Two-sided bounds for a Dirac particle in the cut-off Coulomb potential

In the continuum in two dimensions (ħ = c = 1, unit mass), the radial Dirac equations are G′ + κG/r = (1 + E − V)F and F′ − κF/r = (1 − E + V)G, with V = −1.2/(r + 0.2). Bound the lowest level above −1 for κ = −1/2, κ = −3/2 and κ = 1/2. Errors are relative to the binding energy 1 − E.

Bounds are rounded outwards (lower ones down, upper ones up). Errors come from the printed numbers.

Eliminating F shows that Q = ∫[(G′ + κG/r)²/(1 + E − V) + (1 − E + V)G²] dr vanishes on an eigenfunction. Its denominator is positive for E > −1, as V ≤ 0. Completing the square with any guess y(r) for −F/G gives Q ≥ ∫(1 + y²)(L − E)G² dr, where L = V + (1 − y² + y′ − 2κy/r)/(1 + y²). So E ≥ inf L. Since Q falls as E rises, any G with Q < 0 at a trial energy under 1 puts a level below it (Talman's minimax). Averages are taken in G². From a simple start, and with coefficients from convex optimization, each step adds the term that does best and can be rounded and proved in interval arithmetic, with near ties going to the shorter formula. A few of the others, picked by rank, are compared with it, using unrounded and uncertified optima. The tables give L at a few radii, the lower bound's error, and the time to round and prove it. Errors are measured from the middle of a validated node count's interval.

Take κ = −1/2.
1. With y = 0.6, L = V + (0.64 + 0.6/r)/1.36 ≥ −0.46, tightest at r ≈ 0.31.
2. Adding 1/(0.5 + r) removes 96% of the error. That gain would be 93% as large with e^(−2r) and 53% with r e^(−10r). With y = 0.91 − 0.42/(0.5 + r), y′ + y/r = 0.91/r − 0.84/(r(1 + 2r)²) and L ≥ 0.015, tightest at r ≈ 0.15 and 1.0.
3. Adding r/(0.04 + r²) removes 76% of the error. That gain would be 91% as large with r/√(0.01 + r²) and 23% with r/√(1 + r²). With y = 0.9045 − 0.442/(0.5 + r) + 0.0097r/(0.04 + r²), y′ + y/r = 0.9045/r − 0.884/(r(1 + 2r)²) + 0.485/(1 + 25r²)² and L ≥ 0.029, tightest at r ≈ 0.061, 0.28 and 0.94.
4. Adding r e^(−r) removes 32% of the error. That gain would be 93% as large with r/√(0.0025 + r²) and 20% with r/√(0.25 + r²). With y = 0.935 − 0.458/(0.5 + r) + 0.0098r/(0.04 + r²) − 0.0457r e^(−r), y′ + y/r = 0.935/r − 0.916/(r(1 + 2r)²) + 0.49/(1 + 25r²)² + 0.0457(r − 2)e^(−r) and L ≥ 0.0304, tightest at r ≈ 0.30 and 1.3.
A node count gives 0.033326 < E < 0.033327.
step | L(0.07) | L(0.3) | L(0.73) | L(1.5) | L(3) | error | time
1 | 2.329 | −0.459 | −0.215 | 0.059 | 0.243 | 51% | 20 ms
2 | 0.154 | 0.031 | 0.019 | 0.020 | 0.040 | 1.9% | 80 ms
3 | 0.0308 | 0.0292 | 0.0298 | 0.0329 | 0.0502 | 0.45% | 0.2 s
4 | 0.0370 | 0.0305 | 0.0318 | 0.0305 | 0.0314 | 0.30% | 0.3 s
G = √r e^(−1.2r) has ⟨V⟩ ≈ −1.573556 and ⟨1.2²/(1.0362 − V)⟩ ≈ 0.609717, whose sum is below −0.9638, so E ≤ 0.0362 (0.30%). G = √r e^(−1.27√(r² + 0.0064)) has ⟨V⟩ ≈ −1.6160586 and ⟨(1.27r/√(0.0064 + r²))²/(1.03428 − V)⟩ ≈ 0.6503258, whose sum is below −0.96572, so E ≤ 0.03428 (0.099%). The Schrödinger equation gives about 0.0831, rest mass included, which these bounds exclude even without the node count.

Take κ = −3/2. As V ≥ −1.2/r, E ≥ √(1 − (1.2/1.5)²) ≥ 0.600 (46%).
1. With y = 0.37, L = V + (0.8631 + 1.11/r)/1.1369 ≥ 0.701, tightest at r ≈ 1.8.
2. Adding e^(−r) removes 85% of the error. That gain would be 96% as large with r/√(4 + r²). With y = 0.366 − 0.16e^(−r), y′ + 3y/r = 1.098/r + 0.16(r − 3)e^(−r)/r and L ≥ 0.722, tightest at r ≈ 0.80 and 2.8.
3. Adding 1/(0.2 + r) removes 60% of the error. That gain would be 77% as large with r/(0.01 + r²). With y = 0.379 − 0.075e^(−r) − 0.0607/(0.2 + r), y′ + 3y/r = 1.137/r + 0.075(r − 3)e^(−r)/r − 0.3035(3 + 10r)/(r(1 + 5r)²) and L ≥ 0.7242, tightest at r ≈ 0.66 and 2.6.
A node count gives 0.7256544 < E < 0.7256545.
step | L(0.5) | L(1.3) | L(2.4) | L(4) | L(7) | error | time
1 | 0.998 | 0.710 | 0.704 | 0.718 | 0.732 | 9.0% | 20 ms
2 | 0.7462 | 0.7251 | 0.7225 | 0.7245 | 0.7357 | 1.3% | 70 ms
3 | 0.7263 | 0.7259 | 0.7243 | 0.7261 | 0.7326 | 0.53% | 0.2 s
G = r^(3/2) e^(−0.77r) has ⟨V⟩ ≈ −0.5395017 and ⟨0.77²/(1.72597 − V)⟩ ≈ 0.2654631, whose sum is below −0.27403, so E ≤ 0.72597 (0.12%). G = r^1.43 e^(−0.732r) has ⟨V⟩ ≈ −0.53706948 and ⟨(0.07/r + 0.732)²/(1.725743 − V)⟩ ≈ 0.26281235, whose sum is below −0.274257, so E ≤ 0.725743 (0.032%).

Take κ = 1/2.
1. With y = −0.27/r + 0.08, y′ − y/r = 0.54/r² − 0.08/r and L ≥ 0.367, tightest at r ≈ 0.88.
2. Adding 1/(1 + r) removes 94% of the error. That gain would be 99.7% as large with r/(0.5 + r). With y = −0.263/r + 0.504 − 0.97/(1 + r), y′ − y/r = 0.526/r² − 0.504/r + 0.97(1 + 2r)/(r(1 + r)²) and L ≥ 0.594, tightest at r ≈ 0.90 and 14.
3. Adding r/(0.2 + r) removes 97% of the error. That gain would be 94% as large with r/√(0.25 + r²). With y = −0.26/r + 0.09 − 0.8405/(1 + r) + 0.39354r/(0.2 + r), y′ − y/r = 0.52/r² − 0.09/r + 0.8405(1 + 2r)/(r(1 + r)²) − 9.8385r/(1 + 5r)² and L ≥ 0.60735, tightest at r ≈ 0.60 and 2.0.
A node count gives 0.607780 < E < 0.607781.
step | L(0.2) | L(0.67) | L(1.5) | L(2.8) | L(5) | error | time
1 | 1.779 | 0.413 | 0.459 | 0.640 | 0.773 | 61% | 80 ms
2 | 0.789 | 0.599 | 0.598 | 0.598 | 0.595 | 3.5% | 0.2 s
3 | 0.60903 | 0.60739 | 0.60749 | 0.60774 | 0.61007 | 0.11% | 0.3 s
G = r^(3/2) e^(−1.2r) has ⟨V⟩ ≈ −0.79002 and ⟨(2/r − 1.2)²/(1.62 − V)⟩ ≈ 0.40943, whose sum is below −0.38, so E ≤ 0.62 (3.1%). G = r^1.19 e^(−0.939r) has ⟨V⟩ ≈ −0.770324 and ⟨(1.69/r − 0.939)²/(1.6097 − V)⟩ ≈ 0.379963, whose sum is below −0.3903, so E ≤ 0.6097 (0.49%).

Without the node counts, the best bounds above put E(−3/2) − E(−1/2) between 0.6899 and 0.6954, and E(1/2) − E(−3/2) between −0.1184 and −0.1145, which fixes the sign of this spin–orbit splitting.